Bounds from closed walks for the Falicov–Kimball model on the diamond-decorated square lattice at n = 1

Spin-½ electrons move on an infinite two-dimensional lattice with sites A, B, C, D and E in each cell. Each cell's bonds, with the far end's cell offset in brackets, are A–B, A–C, A–D, A–E, B–A(1,0), C–A(1,0), D–A(0,1), E–A(0,1). Coordination numbers are 8 for A, and 2 for B, C, D and E.

  H = −Σ_bonds t↑ T↑_ij + Σ_sites U d_i,

with T↑_ij = c†_i↑ c_j↑ + h.c., n_i = n_i↑ + n_i↓ and d_i = n_i↑ n_i↓. Here t↑ = 1 and U = 10. There is n = 1 electron per site, with any magnetization, and e is the ground-state energy per site. What do closed walks prove about e and ⟨d⟩?

Bounds are rounded outwards (lower ones down, upper ones up), and a tiny safety margin can shift even round values.

The Langer–Mattis bound. The lattice is bipartite, with A on one side and B, C, D and E on the other, so averaging over particle–hole conjugation makes every ⟨n_iσ⟩ = ½. Then b_iσ = (2n_i,−σ − 1)c_iσ has {b, b†} = 1 and ⟨{c, b†}⟩ = 0, so c and b obey Pauli's principle as two orbitals would. Since d = (c†b + b†c)/4 + n_σ/2, H is quadratic in them apart from U/4 per site, and a level ε of the spin-up hopping matrix gives the block [[ε, 2.5], [2.5, 0]] for spin up, which takes all of U. Filling the negative levels gives
  e ≥ 2.5 − avg √(0.25ε² + 6.25),
where avg is the mean over that matrix's spectrum. Freezing the down spins on either sublattice, with equal probability, puts the up spins in a staggered potential ±5, so
  e ≤ 2.5 − avg √(0.25ε² + 6.25). The two expressions agree, so this is the exact energy.

At wave vector k the levels solve ε⁵ − (8 + 4 cos k₁ + 4 cos k₂)ε³ = 0. Let w count the walks of j steps to each site. Then Σw², averaged over the start, is M_2j = avg ε^2j.
  From A, by j:
    1: 1 on B(−1,0), C(−1,0), D(0,−1), E(0,−1), B, C, D, E. Σw² = 8.
    2: 8 on A; 2 on A(−1,0), A(0,−1), A(0,1), A(1,0). Σw² = 80.
    3: 10 on 8 sites; 2 on 24 sites. Σw² = 896.
    4: 80 on A; 32 on A(−1,0), A(0,−1), A(0,1), A(1,0); 8 on A(−1,−1), A(−1,1), A(1,−1), A(1,1); 4 on A(−2,0), A(0,−2), A(0,2), A(2,0). Σw² = 10816.
    5: 112 on 8 sites; 40 on 16 sites; 36 on 8 sites; 8 on 16 sites; 4 on 24 sites. Σw² = 137728.
    6: 896 on A; 456 on 4 sites; 192 on 4 sites; 96 on 4 sites; 24 on 8 sites; 8 on 4 sites. Σw² = 1823744.
  From B (and likewise C, D and E), by j:
    1: 1 on A, A(1,0). Σw² = 2.
    2: 2 on B, C; 1 on B(−1,0), C(−1,0), D(0,−1), E(0,−1), D, E, D(1,−1), E(1,−1), B(1,0), C(1,0), D(1,0), E(1,0). Σw² = 20.
    3: 10 on A, A(1,0); 2 on A(−1,0), A(0,−1), A(0,1), A(1,−1), A(1,1), A(2,0). Σw² = 224.
    4: 20 on B, C; 12 on 12 sites; 4 on 4 sites; 2 on 28 sites. Σw² = 2704.
    5: 112 on A, A(1,0); 40 on A(0,−1), A(0,1), A(1,−1), A(1,1); 36 on A(−1,0), A(2,0); 8 on A(−1,−1), A(−1,1), A(2,−1), A(2,1); 4 on A(−2,0), A(0,−2), A(0,2), A(1,−2), A(1,2), A(3,0). Σw² = 34432.
    6: 224 on B, C; 152 on 8 sites; 148 on 4 sites; 80 on 4 sites; 48 on 8 sites; 44 on 16 sites; 40 on 4 sites; 8 on 20 sites; 4 on 28 sites. Σw² = 455936.
So M_2 = (8 + 4 × 2)/5 = 3.2, M_4 = (80 + 4 × 20)/5 = 32, M_6 = (896 + 4 × 224)/5 = 358.4, M_8 = (10816 + 4 × 2704)/5 = 4326.4, M_10 = 55091.2 and M_12 = 729497.6.

In x = ε², the square root has negative even derivatives and positive odd ones. So Gauss's quadrature overestimates its mean, and Radau's, with an extra node at x = 0, underestimates it.
  One Gauss node, at M_2: e ≥ 2.5 − √(0.25 × 3.2 + 6.25) ≥ −0.1552.
  One Radau node, at M_4/M_2 = 10 with weight M_2²/M_4 = 0.32: 2.5 − (0.68) × 2.5 − (0.32)√(0.25 × 10 + 6.25) gives e ≤ −0.1465.
More nodes are zeros of the orthogonal polynomials P_(j+1) = εP_j − a_j P_(j−1), with a_j = 3.2, 6.8, 30/17, 386/51, 1190/579, 39642/6755. Each sum is of weight × square root, and its bound is certified from unrounded values.
  Gauss, to M_6: 17x² − 200x + 96 = 0 at 0.50137 and 11.26334; 0.74924 × 2.52494 + 0.25076 × 3.01095 ≈ 2.64681, so e ≥ −0.1469.
  Radau, to M_8: 3x² − 58x + 244 = 0 at 6.18656 and 13.14677; 0.63279 × 2.50000 + 0.23385 × 2.79225 + 0.13336 × 3.08815 ≈ 2.64678, so e ≤ −0.1467.
  Gauss, to M_10: 193x³ − 4128x² + 20364x − 2240 = 0 at 0.11255, 7.46796 and 13.80808; 0.66545 × 2.50562 + 0.23570 × 2.84903 + 0.09885 × 3.11481 ≈ 2.64678, so e ≥ −0.1468.
  Radau, to M_12: 35x³ − 954x² + 7664x − 17112 = 0 at 3.72099, 9.10463 and 14.43153; 0.61777 × 2.50000 + 0.11979 × 2.67960 + 0.19395 × 2.91996 + 0.06849 × 3.13973 ≈ 2.64678, so e ≤ −0.1467.
Walks of 16, 24 or 32 steps give −0.14679 ≤ e ≤ −0.14678, in <0.1 s.

Anderson's bound instead spreads one cell of H − μN over equivalent terms of an operator h on the sites A00 B00 C00 D00 E00 A01, numbered from 1, and takes its lowest level over all particle numbers. Sites are named by position, so B10 is site B of cell (1,0). The best weights, at μ = 5, round to
  h = −1.33(T↑_12 + T↑_13)/2 − 4(T↑_14 + T↑_15)/2 − 2.67(T↑_46 + T↑_56)/2 + 10 d_1 + 40(d_4 + d_5)/2 − 5 n_1 − 20(n_4 + n_5)/2.
With 0, 1, 2, … electrons the lowest levels are about 0.00, −11.55, −21.55, −25.84, −26.000, −26.000, −26.000, −26.000, −26.000, −25.84, −21.55, −11.55, 0.00. The proved minimum gives e ≥ [−26.00001 + 5 × 5]/5 ≥ −0.20001.
Below, U varies, and the best bounds' gap is relative to |upper bound|.
U | Langer–Mattis | cluster | upper bound | gap
2.5 | −0.35260 | −0.50853 | −0.35259 | last digit
5 | −0.24708 | −0.34659 | −0.24707 | last digit
10 | −0.14679 | −0.20001 | −0.14678 | last digit
20 | −0.07811 | −0.10484 | −0.07810 | last digit
40 | −0.03976 | −0.05310 | −0.03975 | last digit
The cluster is better in no row.

Thus, at U = 10, −0.14679 ≤ e ≤ −0.14678. The lower bound comes from walks of 32 steps, by a separate certificate that is not shown. Since e is concave in U with slope ⟨d⟩, the chord to U = 20 gives ⟨d⟩ ≥ (−0.07811 + 0.14678)/10 ≥ 0.006, and that to U = 5 gives ⟨d⟩ ≤ (−0.14678 + 0.24708)/5 ≤ 0.021. Uncertified, the exact formula's slope is 0.012, and a mean-field state with about the energy of the upper bound has 0.012.